Contact forces on a line: energy bounds for AAB, AAC and AABC with masses 2 : 3 : 4

Particles on a continuous line, at zero total momentum, have H = Σpᵢ²/2mᵢ − Σgᵢⱼ δ(xᵢ − xⱼ), with ħ = 1, masses m_A = 2, m_B = 3 and m_C = 4, and couplings g_AA = 1, g_AB = 1, g_AC = 2 and g_BC = 1. Like particles are bosons. Bound the bottom E of the spectrum of AAB, AAC and AABC, and test its stability.

Bounds given as decimals are rounded outwards (lower ones down, upper ones up), and decimal values of ε down. Percentages come from the printed numbers.

Pairs. If the kinetic energy is shared out as Σaᵢⱼpᵢⱼ², with pᵢⱼ conjugate to xᵢ − xⱼ, each attractive pair contributes at least −g²/4a. With μ the reduced mass, the naive a = 1/[2μ(N − 1)], for N particles, drops the pairs' overall motion, and Hall and Post's a = (mᵢ + mⱼ)/(2μΣm) does not. Their optimized version also mixes spectators' momenta into each pᵢⱼ (particles are numbered alphabetically). Percentages are gaps to the best upper bound, relative to its size.
For AAB, the attractive pairs AA and AB get a = (1/4, 5/24) and E ≥ −1 + 2 × (−6/5) = −17/5 (50%), or a = (2/7, 25/84) and E ≥ −7/8 + 2 × (−21/25) ≥ −2.555 (13%). With p₁₂ = (p₁ − p₂)/2 and p₁₃ = (p₁ − p₃)/2 − (1/14)p₂, the shares can be a = (0.3133, 0.2858), rounded down, and E ≥ −2.548 (12%).
For AAC, the attractive pairs AA and AC get a = (1/4, 3/16) and E ≥ −1 + 2 × (−16/3) = −35/3 (61%), or a = (1/4, 9/32) and E ≥ −1 + 2 × (−32/9) = −73/9 (12%). With p₁₂ = (p₁ − p₂)/2 and p₁₃ = (p₁ − p₃)/2 − (2/9)p₂, the shares can be a = (0.18052, 0.30623), rounded down, and E ≥ −7.916 (9.3%).
For AABC, the attractive pairs AA, AB, AC and BC get a = (1/6, 5/36, 1/8, 7/72) and E ≥ −3/2 + 2 × (−9/5) + 2 × (−8) − 18/7 = −1657/70 (96%), or a = (2/11, 25/132, 9/44, 49/264) and E ≥ −11/8 + 2 × (−33/25) + 2 × (−44/9) − 66/49 ≥ −15.14 (25%). With p₁₂ = (p₁ − p₂)/2, p₁₃ = (p₁ − p₃)/2 + (1/28)p₄, p₁₄ = (p₁ − p₄)/2 − (1/5)p₂ − (3/20)p₃ and p₃₄ = (p₃ − p₄)/2 − (2/11)(p₁ + p₂), the shares can be a = (0.16224, 0.16167, 0.26215, 0.13463), rounded down, and E ≥ −14.12 (17%).

Orderings. Cut space into the orderings of the particles, and split each contact's g into shares y and y′ for the two orderings that meet there. In one ordering, give the particles numbers u that step up by y from left to right. Completing the squares |∂ᵢΨ + 2mᵢuᵢΨ|², with Σmu shifted to 0, absorbs those shares and leaves the energy ε = −2[Σmu² − (Σmu)²/Σm], so E ≥ min ε. One choice is y = g/2. Another is Barta's, 2mᵢuᵢ = −∂ᵢ ln ψ for ψ = exp(−Σκᵢⱼ|xᵢ − xⱼ|) with κ = μg, and then ε is ψ's local energy. Mirror images are counted together.
For AAB, κ = 1 (AA) and 6/5 (AB).
ordering | ε for y = g/2 | 2mu from ψ | its ε
AAB | −17/7 | −11/5, −1/5, 12/5 | −109/50
ABA | −2 | −11/5, 0, 11/5 | −121/50
Halving is limited by AAB, where u = (0, 1/2, 1) and E ≥ −2[7/2 − 4²/7] = −17/7 (7.2%). Barta's choice is limited by ABA, and gives E ≥ −121/50 (6.8%).
For AAC, κ = 1 (AA) and 8/3 (AC).
ordering | ε for y = g/2 | 2mu from ψ | its ε
AAC | −27/4 | −11/3, −5/3, 16/3 | −137/18
ACA | −8 | −11/3, 0, 11/3 | −121/18
Halving is limited by ACA, where u = (0, 1, 2) and E ≥ −2[12 − 8²/8] = −8 (10%). Barta's choice is limited by AAC, and gives E ≥ −137/18 (5.1%).
For AABC, κ = 1 (AA), 6/5 (AB), 8/3 (AC) and 12/7 (BC).
ordering | ε for y = g/2 | 2mu from ψ | its ε
AABC | −75/11 | −73/15, −43/15, 24/35, 148/21 | −14.27
AACB | −135/11 | −73/15, −43/15, 76/21, 144/35 | −12.44
ABAC | −148/11 | −73/15, −12/7, −7/15, 148/21 | −12.68
ABCA | −100/11 | −73/15, −12/7, 12/7, 73/15 | −12.70
ACAB | −196/11 | −73/15, −12/7, 37/15, 144/35 | −10.64
BAAC | −15 | −144/35, −37/15, −7/15, 148/21 | −10.61
Halving is limited by ACAB, where u = (0, 1, 2, 5/2) and E ≥ −2[123/4 − (31/2)²/11] = −196/11 (48%). Barta's choice is limited by AABC, and gives E ≥ −14.27 (18%).

Best shares. Maximizing min ε, with y + y′ ≥ g at each contact, is a convex problem, whose solution is rounded here. The last column compares its multipliers with the orderings' probabilities in the best one-term trial state shown below, each rounded so that they add up to 1. For AAB:
ordering | y | ε | probability
AAB | 0.5, 0.468 | −2.268 | 0.634 / 0.647
ABA | 0.532, 0.532 | −2.265 | 0.366 / 0.353
So E ≥ −2.268, and with six decimals in y, E ≥ −2.26630 (0.036%, 0.05 s).
For AAC:
ordering | y | ε | probability
AAC | 0.5, 1.048 | −7.240 | 0.594 / 0.583
ACA | 0.952, 0.952 | −7.251 | 0.406 / 0.417
So E ≥ −7.251, and with six decimals in y, E ≥ −7.2438 (0.050%, 0.01 s).
For AABC:
ordering | y | ε | probability
AABC | 0.5, 0.766, 0.677 | −12.10 | 0.130 / 0.119
AACB | 0.5, 1.097, 0.323 | −12.10 | 0.191 / 0.189
ABAC | 0.8, 0.234, 0.983 | −12.09 | 0.140 / 0.135
ABCA | 0.852, 0.5, 1.017 | −12.10 | 0.203 / 0.196
ACAB | 0.98, 0.903, 0.148 | −12.10 | 0.201 / 0.214
BAAC | 0.2, 0.5, 1.02 | −12.09 | 0.135 / 0.147
So E ≥ −12.10, and with six decimals in y, E ≥ −12.092 (0.19%, 0.03 s).

Upper bounds. The state exp(−Σ c × gap between neighbours) is continuous if each rate c depends only on the two groups that the gap separates, and an ordering then has weight Π1/c, as does its mirror image.
For AAB, ψ has c = 11/5 (A|AB) and 12/5 (B|AA), and the weighted mean of its ε gives E ≤ −77/34. A sum of six such terms gives −2.26549 (0.2 s).
For AAC, ψ has c = 11/3 (A|AC) and 16/3 (C|AA), and the weighted mean of its ε gives E ≤ −275/38. Rates (3.7, 5.3) give −7.2390, and a sum of six such terms gives −7.2402 (0.1 s).
For AABC, ψ has c = 73/15 (A|ABC), 144/35 (B|AAC), 148/21 (C|AAB), 116/15 (AA|BC) and 691/105 (AB|AC), and the weighted mean of its unrounded ε gives E ≤ −12.03. Rates (4.8, 4.4, 7, 7.6, 6.7) give −12.058, and a sum of six such terms gives −12.069 (3.2 s).

Result. The same method bounds the fragments, whose energies are the break-up thresholds. For AAB, −2.26630 ≤ E ≤ −2.26549. The thresholds obey E(AB) ≥ −3/5 and E(AA) ≥ −1/2, so AAB is stable by at least 1.6. For AAC, −7.2438 ≤ E ≤ −7.2402. The thresholds obey E(AC) ≥ −8/3 and E(AA) ≥ −1/2, so AAC is stable by at least 4.5. For AABC, −12.092 ≤ E ≤ −12.069. The thresholds obey E(AAC) ≥ −7.244, E(ABC) ≥ −5.220, E(AC) + E(AB) ≥ −3.267 and E(AAB) ≥ −2.267, and the rest are no lower than the last, so AABC is stable by at least 4.8.